Lattice gas on the ABC-stacked kagome lattice, with a hard core, V₃ and V₃′

The infinite ABC-stacked kagome lattice has sites (3,0,0), (1,1,0), (0,1,1), repeated with periods (2,0,1), (0,2,−1) and (−2,2,1), with metric R² = x² + xy + y² + 4z². Each site has an occupation n = 0 or 1, and H = Σ V nᵢnⱼ, counting each pair once, with couplings labelled by symmetry class. No two particles may form a pair of class 1 or 2.

class | R² | example | pairs per site
1 | 3 | (3,0,0) to (1,1,0) | 2
2 | 5 | (1,1,0) to (0,1,1) | 2
3 | 8 | (−2,1,0) to (0,1,1) | 2
3′ | 8 | (0,3,0) to (0,1,1) | 1

Bound the least energy per site E₀ at each density θ from 0 to close packing, for (V₃, V₃′) = (3, −2), (8, 7) and (−1, 1).

With spatial averages θ = ⟨n⟩ and P = ⟨nᵢnⱼ⟩, the energy per site is E = 2V₃P₃ + V₃′P₃′. An inequality that holds in every state of a small cluster can be averaged over all the cluster's symmetry images. That makes it a linear constraint on these moments in any configuration, periodic or not. Below, a, b, c, … are the values on a cluster's sites, in order, and brackets give the classes of their pairs. Coexisting domains of two structures attain the chord between their points (θ, E). Kanamori's method proves a chord to be E₀ by writing E minus the chord as a sum of nonnegative terms.

For (3, −2), E = 6P₃ − 2P₃′. A search of periodic cells suggests these structures, with moments (θ, P₃, P₃′):
I: the empty lattice; (0, 0, 0); E = 0
II: particles only at (1,−2,0), (1,1,0), (3,−2,1), (−1,3,1), (2,3,1), (2,1,2), with periods (4,0,2), (0,4,−2), (−4,4,2) (24-site cell, space group R-3c); (1/4, 0, 1/4); E = −1/2
III: particles only where x + 2z ≡ 1 mod 4 (6-site cell, space group C2/c); (1/3, 1/6, 1/3); E = 1/3

On the pair a (0,3,0), b (0,1,1) [in class 3′], L₁ = ⟨a(1−b)⟩ = θ − P₃′ ≥ 0.
Chord I–II is exact, as E + 2θ = 2L₁ + 6P₃ ≥ 0.
On the rectangle a (2,−1,0), b (1,1,0), c (1,−1,1), d (0,1,1) [ab, ac, bd, cd excluded; ad, bc in class 3], the integer N = a+b+c+d has ⟨N⟩ = 4θ and ⟨N²⟩ = 4θ + 4P₃, so (N−1)(N−2) ≥ 0 gives L₂ = 1 − 4θ + 2P₃ ≥ 0.
Chord II–III is exact, as E − (10θ − 3) = 2L₁ + 3L₂ ≥ 0.
On (2,−1,0), (3,0,0), (1,1,0) [all pairs excluded], only one particle fits, so L₃ = 1 − 3θ ≥ 0.
Also 1/3 − θ = (1/3)L₃, so III is close-packed.

So at chemical potential μ the ground state has θ = 1/4 for −2 < μ < 10. A linear program at fixed θ also bounds E₀, starting from the range that the one-site moment leaves each term alone (Fréchet's inequalities). The table gives its bound at the θ of II and III as larger clusters are admitted, and the worst gap there, relative to |E| = 1/2 of II.

θ | 1/4 | 1/3 | gap
each term alone (Fréchet) | −1/2 | −2/3 | 200%
plus L on ≤ 3 sites | −1/2 | −2/3 | 200%
plus L on ≤ 4 sites | −1/2 | 1/3 | 0

For (8, 7), E = 16P₃ + 7P₃′. The candidates are:
I: θ = 0, E = 0
IV: particles only at (1,0,2), with periods (2,2,0), (−2,4,0), (0,2,2) (6-site cell, space group C2/m); (1/6, 0, 0); E = 0
V: particles only at (1,−2,0), (1,1,0), (−1,3,1), (1,0,2), (0,3,3), (0,1,4), with periods (0,4,−2), (−4,4,2), (6,0,0) (24-site cell, space group C2/c); (1/4, 0, 1/6); E = 7/6
III: θ = 1/3, E = 5

Chord I–IV is exact, as E = 16P₃ + 7P₃′ ≥ 0.
On the octahedron a (1,1,0), b (−1,2,0), c (0,3,0), d (0,1,1), e (1,2,1), f (−1,3,1) [ab, ac, ad, ae, bc, bd, bf, ce, cf, de, df, ef excluded; af, be, cd in 3′], N = a+b+c+d+e+f has ⟨N⟩ = 6θ and ⟨N²⟩ = 6θ + 6P₃′, so (N−1)(N−2) ≥ 0 gives L₄ = 1 − 6θ + 3P₃′ ≥ 0.
Chord IV–V is exact, as E − (14θ − 7/3) = (7/3)L₄ + 16P₃ ≥ 0.
Chord V–III is exact, as E − (46θ − 31/3) = 8L₂ + (7/3)L₄ ≥ 0.
So θ = 1/6 for 0 < μ < 14 and θ = 1/4 for 14 < μ < 46. At θ = 1/3 the linear program's bound, with Fréchet's inequalities always kept, drops from 5 to 7/3 without L₂ and 8/3 without L₄. No other single L matters there.

For (−1, 1), E = −2P₃ + P₃′. The candidates are:
I: θ = 0, E = 0
VI: particles only where x + 2z ≡ 0 mod 4 (6-site cell, space group C2/m); (1/6, 1/6, 0); E = −1/3
VII: particles only where x ≡ 0 mod 2 (3-site cell, space group C2/m); (1/3, 1/3, 1/3); E = −1/3

On (−2,1,0), (0,1,1) [in class 3], L₅ = ⟨b(1−a)⟩ = θ − P₃ ≥ 0.
Chord I–VI is exact, as E + 2θ = 2L₅ + P₃′ ≥ 0.
Chord VI–VII is exact, as E + 1/3 = (1/3)L₄ + 2L₅ ≥ 0.
So θ = 1/6 for −2 < μ < 0.

The searches whose results were kept took 0.04 s, with candidate clusters and inequalities already listed.